Spin-polarized electrons in the n = 2 Landau level at ν = 1/9 with Coulomb repulsion: bounds in the thermodynamic limit

Spin-polarized electrons are restricted to the n = 2 Landau level of the infinite plane, at filling ν = 1/9. In units of the magnetic length ℓ and e²/ℓ, the potential's Fourier transform is 2πf(q)/q with f = 1, the level's form factor is F(q) exp(−q²/4) with F = 1 − q² + (1/8) q⁴, and a uniform background cancels the q = 0 term. Bound e, the least energy per particle of a translation-invariant state.

Bounds are rounded outwards (lower ones down, upper ones up). Gaps come from the printed numbers.

A full level has the exchange energy −X, with X = ½∫ f F² exp(−q²/2) dq ≈ 0.401453 (rounded up), and uniform Hartree–Fock has e₀ = −νX ≈ −0.04461. Fourier components b_G of the local filling add Σ b_G² U(G)/(2ν), where U is the direct minus the exchange potential. These periodic states (the crystals are triangular), averaged over translations, bound e from above. Each shows its first shells with |b_G| > 0.002, with U at the unrounded G, and r collects the other shells and the rounding.
Stripes of wave number 0.9, G ≈ 0.90, 1.80, 2.70: e₀ + (9/2)·[2·0.109²·(−0.448) + 2·0.102²·(−0.355) + 2·0.092²·(−0.358) + r] ≤ −0.187, with r ≈ −0.0076.
Electron crystal, G ≈ 0.90, 1.56, 1.80: e₀ + (9/2)·[6·0.091²·(−0.447) + 6·0.061²·(−0.368) + 6·0.050²·(−0.355) + r] ≤ −0.22465, with r ≈ −0.00426.
Two-electron bubbles, G ≈ 0.63, 1.10, 1.27: e₀ + (9/2)·[6·0.090²·(−0.107) + 6·0.057²·(−0.467) + 6·0.044²·(−0.429) + r] ≤ −0.160, with r ≈ −0.0065.
Three-electron bubbles, G ≈ 0.52, 0.90, 1.04: e₀ + (9/2)·[6·0.090²·0.274 + 6·0.057²·(−0.447) + 6·0.043²·(−0.473) + r] ≤ −0.076, with r ≈ −0.0065.

The pair projector on relative angular momentum m has the Fourier transform 4π L_m(q²) exp(−q²/2), with Laguerre's L_m. A positive-definite interaction costs at least its Hartree energy less its self-energy, which for that projector is ν − (−1)^m per particle. Pairs with even m don't occur, so their energies can be changed freely, and the others can be lowered. So add any pair energies w_m with w_m ≤ 0 for odd m and P(q) = f F² + 2q Σ w_m L_m(q²) ≥ 0 for q ≥ 0. Then e ≥ −X − (8/9) Σ_even w_m + (10/9) Σ_odd w_m.
With w₀, …, w₆ = −0.104, −0.0151, −0.0557, −0.028, −0.0711, −0.0161, 0.0001, Σ w_m L_m(x) = −0.2899 + 0.5748 x − 0.7258 x²/2! + 0.4714 x³/3! − 0.1501 x⁴/4! + 0.0155 x⁵/5! + 0.0001 x⁶/6!, at x = q². An exact root count shows P ≥ 0, with local minima of 0.00011 at q ≈ 1.06, 0.0022 at q ≈ 2.22 and 0.095 at q ≈ 3.59. So e ≥ −0.401453 + (−8/9)·(−0.2307) + (10/9)·(−0.0592) ≥ −0.26217.
With w₀, …, w₈ = −0.1592, −0.0508, −0.0868, −0.0511, −0.091, −0.0302, −0.0115, −0.0041, 0, Σ w_m L_m(x) = −0.4847 + 0.9904 x − 1.3467 x²/2! + 1.0906 x³/3! − 0.558 x⁴/4! + 0.1853 x⁵/5! − 0.0402 x⁶/6! + 0.0041 x⁷/7!, at x = q². An exact root count shows P ≥ 0, with local minima of 0.00017 at q ≈ 0.99, 0.00054 at q ≈ 1.98, 0.0096 at q ≈ 3.08 and 3.1 at q ≈ 4.34. So e ≥ −0.401453 + (−8/9)·(−0.3485) + (10/9)·(−0.1362) ≥ −0.24301.

The table gives nearly the best such bound, with w_m to six places, as more m are used, so its rows are separate certificates that can beat the more coarsely rounded working above. It also describes the dual optimum (uncertified): the rings where P = 0, which carry all its structure factor, and its pairs per particle in each channel, which would be 2/9 without correlations.
m ≤ | e ≥ | gap | first rings, q | pairs, m = 1, 3, … | time
0 | −0.40146 | 98% | – | – | 30 ms
2 | −0.40146 | 98% | – | – | 0.2 s
4 | −0.40146 | 98% | – | – | 0.2 s
6 | −0.26164 | 21% | 1.06, 2.22, 3.60 | 0, 0, 0 | 0.4 s
8 | −0.24272 | 10% | 0.98, 1.97, 3.08 | 0, 0, 0, 0 | 0.5 s
12 | −0.23348 | 4.9% | 0.92, 1.73, 2.58 | 0, 0, 0, 0 | 0.5 s
20 | −0.23240 | 4.3% | 0.90, 1.66, 2.43 | 0, 0, 0, 0 | 0.7 s
32 | −0.23223 | 4.2% | 0.90, 1.64, 2.22 | 0, 0, 0, 0 | 1 s
So −0.23223 ≤ e ≤ −0.22465, with the lower bound from the row m ≤ 32, whose own certificate isn't printed. Gaps are shares of e₀ − (−0.22465) = 0.18004, and include the trial state's error.

Other fillings, with m ≤ 20:
ν | e ≥ | e ≤ | best state tried
1/6 | −0.26384 | −0.24603 | electron crystal
1/4 | −0.28801 | −0.26394 | two-electron bubbles
1/3 | −0.30875 | −0.28078 | two-electron bubbles
2/5 | −0.32409 | −0.29149 | three-electron bubbles
1/2 | −0.33917 | −0.30702 | stripes of wave number 1